One electron on the bare nuclei of C₃H₅NSi (SMILES N#C/C=C\[SiH3])

The 10 nuclei of C₃H₅NSi are fixed by this idealized Z-matrix, in bohr and degrees:
N1
C2 N1 2.2
C3 C2 2.7 N1 180
C4 C3 2.55 C2 125
Si5 C4 3.45 C3 129 C2 0
H6 C3 2.05 C2 116 C4 180
H7 C4 2.05 C3 119 C2 180
H8 Si5 2.8 C4 110 C3 60
H9 Si5 2.8 C4 109 C3 180
H10 Si5 2.8 C4 110 C3 −60
One nonrelativistic electron in ℝ³ has H = −½Δ − Σ Zᵢ/rᵢ in atomic units. We enclose the deepest levels of this ion, C₃H₅NSi⁴³⁺.

Bounds are rounded outwards (lower ones down, upper ones up). Percentages come from the printed numbers.

Near a nucleus Z, the other 9 attract by Φ + U₁ + U₂ + …, where the multipole Uₗ has the angular mean square (Mₗrˡ)²/(2l+1), so M₁ is the field. Its 1s level should be near e = −Z²/2 − Φ. Distances are shown rounded, but all sums use them unrounded.
Si5: Φ = 7/7.65 + 6/6.29 + 6/5.43 + 6/3.45 + 1/7.26 + 1/4.63 + 3×1/2.8 ≈ 6.139, so e ≈ −104.139. The fields, 0.50 from C4, 0.20 from C3, 0.15 from C2, 0.13 from H8 and 5 more, combine to M₁ = 0.834; M₂ = 0.154 and M₃ = 0.073.

Cutting space into disjoint balls and their exterior, with Neumann conditions, lowers every level. For a nucleus alone in a ball of radius d, the slopes of hydrogen's regular s and p solutions at Zd give floors, in units of Z²: Si (d = 1) has its first two levels above −0.501×196 and −0.127×196; N (d = 0.7) has no level under −0.508×49; C (d = 0.7) has no level under −0.522×36; H (d = 0.6) has no level under −2.557. In N1's ball the others attract by at most Σ Z/(distance − 0.7) ≈ 6/1.5 + 6/4.2 + 6/5.997 + 14/6.95 + 1/5.38 + 1/7.91 + 2×1/6.77 + 1/9.72, which rounds up to 9.2. The exterior's potential is harmonic, so it is lowest on some ball's surface. For each ball, here are that attraction, the floors under its first two levels, and the floor under the potential on its surface.
ball | others | first | second | surface
N1 | 9.2 | −34.1 | – | −19.2
C2 | 12.7 | −31.5 | – | −21.3
C3 | 12.5 | −31.3 | – | −21.1
C4 | 12.8 | −31.6 | – | −21.4
Si5 | 8.1 | −106.3 | −33.0 | −22.1
H7 (the worst H) | 12.2 | −14.8 | – | −13.9
So at most one level lies under ρ = −34.1, set by N1's first level, and the ground energy is at least −106.3, against −968 for the united atom. The balls tried give no ρ a full hartree above the 1s levels of C and N, so those aren't enclosed.

With that count, Temple's lower bound lies about σ²/(−34.1 − e) under the energy of a trial function with variance σ². A plain 1s has σ² ≈ M₁²/Z² + 9M₂²/2Z⁴ + 45M₃²/Z⁶. The factor 1 + Σ Uₗ(1/(lZ²) + r/((l+1)Z)), over l ≤ L, cancels those multipoles and gains about 9M₁²/4Z⁴ + 15M₂²/2Z⁶ + 525M₃²/8Z⁸.
Si5: σ² ≈ 0.834²/196 + 0.154²/8537 + 0.073²/167323 ≈ 0.0036, and with every remainder bounded it is at most 0.0036, costing 0.0036/70.0 = 5.1×10⁻⁵. Polarizing gains 4.1×10⁻⁵ + 2.4×10⁻⁸ + 2.4×10⁻¹⁰, and leaves σ² ≤ 3.1×10⁻⁶, 4.6×10⁻⁸, 1.3×10⁻⁸ for L = 1, 2, 3.

Temple's and Ritz's bounds take 0.1 s of interval arithmetic. The table has the level's enclosure without polarization, its widths before rounding as L grows, and the best enclosure.
level | near | L=0 | widths at L=1, 2, 3 | best | width/Φ
1 | Si5 | [−104.139128, −104.139076] | 4×10⁻⁸, 6×10⁻¹⁰, 2×10⁻¹⁰ | [−104.139117544, −104.139117543] | 2×10⁻⁸%

To more digits Si5's e is in [−104.1390768, −104.1390767], so level 1 lies between 4.07×10⁻⁵ and 4.09×10⁻⁵ below it. The balls' −106.3 was 2.1% too low.